Positive kernels for the spin-3/2 chain with XX couplings 4/(r + 1)²

Each site n ∈ ℤ has a spin Sₙ of length 3/2 (ħ = 1), and

H = Σₙ Σᵣ J(r) (SˣₙSˣₙ₊ᵣ + SʸₙSʸₙ₊ᵣ),

with J(r) = 4/(r + 1)² for every r ≥ 1. Bound the ground-state energy per site, e, with no cut-off on the range.

Bounds are rounded outwards (lower ones down, upper ones up), and each term of a lower bound is rounded down. Gaps and percentages come from the printed numbers.

For a block of ℓ adjacent spins with total spin T, let Q(ℓ) = (Tˣ)² + (Tʸ)² ≥ 0. Summed over positions, it holds each pair at distance r < ℓ with weight 2(ℓ − r), and each [(Sˣₙ)² + (Sʸₙ)²] with weight ℓ. Since J = 1, 4/9, 1/4, 4/25, 1/9, 4/49, … is convex, the numbers a(ℓ) = [J(ℓ − 1) − 2J(ℓ) + J(ℓ + 1)]/2 are positive: a(4) = 37/1800, a(5) ≈ 0.00971, a(6) ≈ 0.00517, a(7) ≈ 0.00301, …. Per site, the sum of a(ℓ)Q(ℓ) over ℓ ≥ 4 is ½G(0) [(Sˣₙ)² + (Sʸₙ)²] + Σᵣ G(r) [SˣₙSˣₙ₊ᵣ + SʸₙSʸₙ₊ᵣ], where G equals J for r ≥ 3 and continues inwards along a straight line, G(2) = 17/50, G(1) = 43/100 and G(0) = 13/25. G is called a positive kernel because this operator is nonnegative. Odd blocks have half-integer spin and Q ≥ 1/2, so it is even at least (1/2)[a(5) + a(7) + …] ≥ 0.0077.

Taking that operator out of H leaves J − G = 57/100 at r = 1 and 47/450 at r = 2, and the self-energy −(13/50) [(Sˣₙ)² + (Sʸₙ)²]. This is the sum of the translates of

K = (57/200) (Sˣ₁Sˣ₂ + Sʸ₁Sʸ₂ + Sˣ₂Sˣ₃ + Sʸ₂Sʸ₃) + (47/450) (Sˣ₁Sˣ₃ + Sʸ₁Sʸ₃) − (13/150) [(Sˣ₁)² + (Sʸ₁)² + (Sˣ₂)² + (Sʸ₂)² + (Sˣ₃)² + (Sʸ₃)²],

and so at least K's lowest level per site. The sectors of K begin at −2.0329 for total Sᶻ = ±½ (12 states), −1.890 for ±3/2 (10), −1.588 for ±5/2 (6), −1.095 for ±7/2 (3) and −0.39 for ±9/2 (1). So e ≥ −2.0329 + 0.0077 = −2.0252.

A matrix-product state of bond dimension 24, with blocks of over 49 spins bounded piecewise by Cauchy–Schwarz, gives e ≤ −1.795. It has ⟨Q(4)⟩ = 2.16, ⟨Q(5)⟩ = 4.08, ⟨Q(6)⟩ = 2.87, ⟨Q(7)⟩ = 4.66 and ⟨Q(12)⟩ = 4.89. Its Σ a(ℓ)[⟨Q(ℓ)⟩ − min Q(ℓ)] over 4 ≤ ℓ ≤ 49 is 0.139, which is 60% of the gap from −1.795 down to −2.0252.

Using only blocks with ℓ ≥ 6 gives G(0), …, G(4) ≈ 0.258503, 0.2290, 0.1995, 0.1701, 0.1406, so J − G ≈ 0.7710, 0.2449, 0.0799, 0.0194. Sharing each remaining term unevenly among its copies on five spins gives

K = 0.18 (Sˣ₁Sˣ₂ + Sʸ₁Sʸ₂) + 0.2055 (Sˣ₂Sˣ₃ + Sʸ₂Sʸ₃) + 0.2055 (Sˣ₃Sˣ₄ + Sʸ₃Sʸ₄) + 0.18 (Sˣ₄Sˣ₅ + Sʸ₄Sʸ₅) + 0.12 (Sˣ₁Sˣ₃ + Sʸ₁Sʸ₃) + 0.0049 (Sˣ₂Sˣ₄ + Sʸ₂Sʸ₄) + 0.12 (Sˣ₃Sˣ₅ + Sʸ₃Sʸ₅) + 0.03995 (Sˣ₁Sˣ₄ + Sʸ₁Sʸ₄) + 0.03995 (Sˣ₂Sˣ₅ + Sʸ₂Sʸ₅) + 0.0194 (Sˣ₁Sˣ₅ + Sʸ₁Sʸ₅) + 0.04 [(Sˣ₁)² + (Sʸ₁)²] − 0.14 [(Sˣ₂)² + (Sʸ₂)²] + 0.0707 [(Sˣ₃)² + (Sʸ₃)²] − 0.14 [(Sˣ₄)² + (Sʸ₄)²] + 0.04 [(Sˣ₅)² + (Sʸ₅)²].

The lowest sectors of K begin at −1.89004 for total Sᶻ = ±½, −1.885 for ±3/2, −1.862 for ±5/2 and −1.777 for ±7/2. So e ≥ −1.8901 + 0.0028 (odd blocks) − 0.0005 (rounding of the couplings) = −1.8878.

Below, couplings that fit in a cluster are bounded by minimizing over density matrices with equal left and right marginals. The longer ones are each set to their least value, about −2.803 J(r), or absorbed in a kernel that equals J at those distances. It is the straight line, or an optimized one that may hold any squares of weighted sums of 25 adjacent spins and reweight the odd blocks. A gap is the distance to −1.795 as a fraction of |e| ≈ 1.795.

spins | ΣJ beyond the cluster | bond by bond | gap | straight line | gap | optimized | gap | its time
3 | 1.1 | −5.031 | 180% | −1.996 | 11% | −1.932 | 7.6% | 0.2 s
4 | 0.89 | −4.601 | 156% | −1.950 | 8.6% | −1.909 | 6.4% | 0.5 s
5 | 0.73 | −3.876 | 116% | −1.884 | 5.0% | −1.857 | 3.5% | 25 s

Altogether −1.857 ≤ e ≤ −1.795. The lower bound comes from the table's optimized entry for five spins, by a separate certificate that is not printed. On five spins the optimized kernel leaves a gap of 0.062, 34 times smaller than the 2.081 from bounding far bonds one by one. The kernels there, and the uncertified means of SˣₙSˣₙ₊ᵣ + SʸₙSʸₙ₊ᵣ, are:

r | J | straight-line G | optimized G | mean with the optimized G | in the trial state
0 | – | 0.26 | 0.19 | – | –
1 | 1.0 | 0.23 | 0.16 | −2.424 | −2.380
2 | 0.44 | 0.20 | 0.14 | 2.062 | 1.936
3 | 0.25 | 0.17 | 0.13 | −2.030 | −1.771
4 | 0.16 | 0.14 | 0.12 | 2.149 | 1.647